Zero-range trimers of two neutrons in a spin singlet and a ²⁰C core

Two neutrons in a spin singlet and a ²⁰C core are at rest in the continuum, with orbital angular momentum L = 0. Units are MeV and fm, with ħ²/2m = 20.74 and 1.04. The n–²⁰C and n–n pairs have zero-range s-wave forces, which act only while the third particle's wave number q is below Λ = 1.2. The scattering length is a₁ = −3, −10, −20, ∞, 50, 15 or 6 for the first, with a₂ = −18.7. Enclose the trimers' energies E = −B.

Bounds and ranges are rounded outwards (lower ends down, upper ends up), with λ and each entry of Schur's maximum rounded up. Percentage excesses come from the printed bounds.

Counting levels. Below the dimer threshold, the number of levels under −B equals the number of eigenvalues above 1 of the Skorniakov–Ter-Martirosian kernel K(q, q′) on 0 < q < Λ (Birman–Schwinger). With k = ħ²/2m, a pair ij and its spectator l have kinetic energy κp² + νq², where κ = kᵢ + kⱼ and ν = kₗ + kᵢkⱼ/κ, and d(q) is the pair's inverse scattering amplitude. Passing a particle k from a pair κ to a pair κ′ contributes w/(π sin φ) times the Legendre function Q₀(z) = artanh(1/z), where sin φ = k/√(κκ′) and w counts the exchanges:
n–²⁰C has κ = 21.78 and ν ≈ 21.73, so d₁(q) = √(0.9977q² + 0.04591B) − 1/a₁;
n–n has κ = 41.48 and ν = 11.41, so d₂(q) = √(0.2751q² + 0.02411B) − 1/a₂;
w = 1 and sin φ ≈ 0.04775 give K₁₁ ≈ 6.666 Q₀[(21.78q² + 21.78q′² + B)/(2.08qq′)]/√(d₁(q) d₁(q′));
w = √2 and sin φ ≈ 0.6900 give K₁₂ ≈ 0.6524 Q₀[(41.48q² + 21.78q′² + B)/(41.48qq′)]/√(d₁(q) d₂(q′)).
K is symmetric, and its other blocks vanish. These decimals are rounded, and everything is calculated from the unrounded κ, ν and sin φ.

Scale invariance. At B = 1/a = 0 and without the cut-off, each block multiplies q^(is − 1/2) by 2w sinh(φs)/[s sin 2φ cosh(πs/2)], with q measured in units of √κ. At s = 0 these form the matrix [1.0015, 2.1563; 2.1563, 0], whose top eigenvalue is at most λ = 2.715. It falls to 1 at s₀ ∈ [1.11729, 1.11730], so when every a is infinite there is an Efimov tower, with energy ratios tending to exp(2π/s₀) ≈ 276.9. Since Q₀ is positive and falls as B grows, Schur's test rules out levels below −B if d(q) ≥ λq√(ν/κ) for all q < Λ. Take a₁ = −20. The worst q is Λ, so B ≤ max of κ(λΛ√(ν/κ) + 1/a)² − νΛ², that is of 193 and 97.3.

Sharper tests. A trace of K² or K⁴ below 1 also excludes levels. For two-sided bounds, K is interpolated at n Gauss points on each of about 6 panels (more at shallower depths). Analyticity bounds the error in the Hilbert–Schmidt norm by a δ ∝ 3⁻ⁿ, and no eigenvalue moves by more. For the lowest level:
test | B ≥ | B ≤ | its excess over the best lower bound | time
Schur's test | – | 193 | 17607% | <0.01 s
tr K² < 1 | – | 2.27 | 108% | 0.06 s
tr K⁴ < 1 | – | 1.29 | 18% | 0.07 s
n = 7, δ ≈ 0.089 | 0.58 | 1.9 | 74% | 0.09 s
n = 10, δ ≈ 0.0033 | 1.06 | 1.12 | 2.8% | 0.1 s
n = 14, δ ≈ 4.0×10⁻⁵ | 1.0896 | 1.0903 | 0.030% | 0.1 s
n = 19, δ ≈ 1.7×10⁻⁷ | 1.089974 | 1.089980 | 0.00055% | 0.2 s
At that level K's largest eigenvalues in size are about 1.000, −0.622, 0.206, −0.136 and 0.045; all but the 1 are slack in the traces. The leading eigenvector is 62% n–²⁰C and 38% n–n. As the depth below threshold shrinks, the three highest eigenvalues rise (uncertified; the trace runs over all, unrounded):
depth | first | second | third | tr K²
100 | 0.0663 | 0.00052 | 6.2×10⁻⁶ | 0.006120
10 | 0.4601 | 0.0352 | 0.00339 | 0.2945
1 | 1.017 | 0.2149 | 0.0483 | 1.505
0.1 | 1.331 | 0.4440 | 0.1490 | 2.765
0.01 | 1.431 | 0.5776 | 0.2405 | 3.392
0.0001 | 1.451 | 0.6233 | 0.2922 | 3.606
1×10⁻⁶ | 1.452 | 0.6241 | 0.2937 | 3.612

The spectrum, with n = 19 (14 for the last column) and up to five levels. Depths are measured from the threshold.
a₁ | threshold B | depths of the levels | any other is shallower than
−3 | 0 | [0.007893, 0.007897] | 3×10⁻⁸
−10 | 0 | [0.8107, 0.8108] | 3×10⁻⁸
−20 | 0 | [1.089, 1.090] | 3×10⁻⁸
∞ | 0 | [1.411, 1.412]; [5.750×10⁻⁵, 5.751×10⁻⁵] | 3×10⁻⁸
50 | 0.008712 | [1.543, 1.544]; [0.002126, 0.002127] | 9×10⁻⁷
15 | 0.09680 | [1.812, 1.813] | 1×10⁻⁵
6 | 0.6050 | [2.218, 2.219] | 6×10⁻⁵
At a₁ = −3, −10 and −20 the trimer is Borromean, as no pair binds.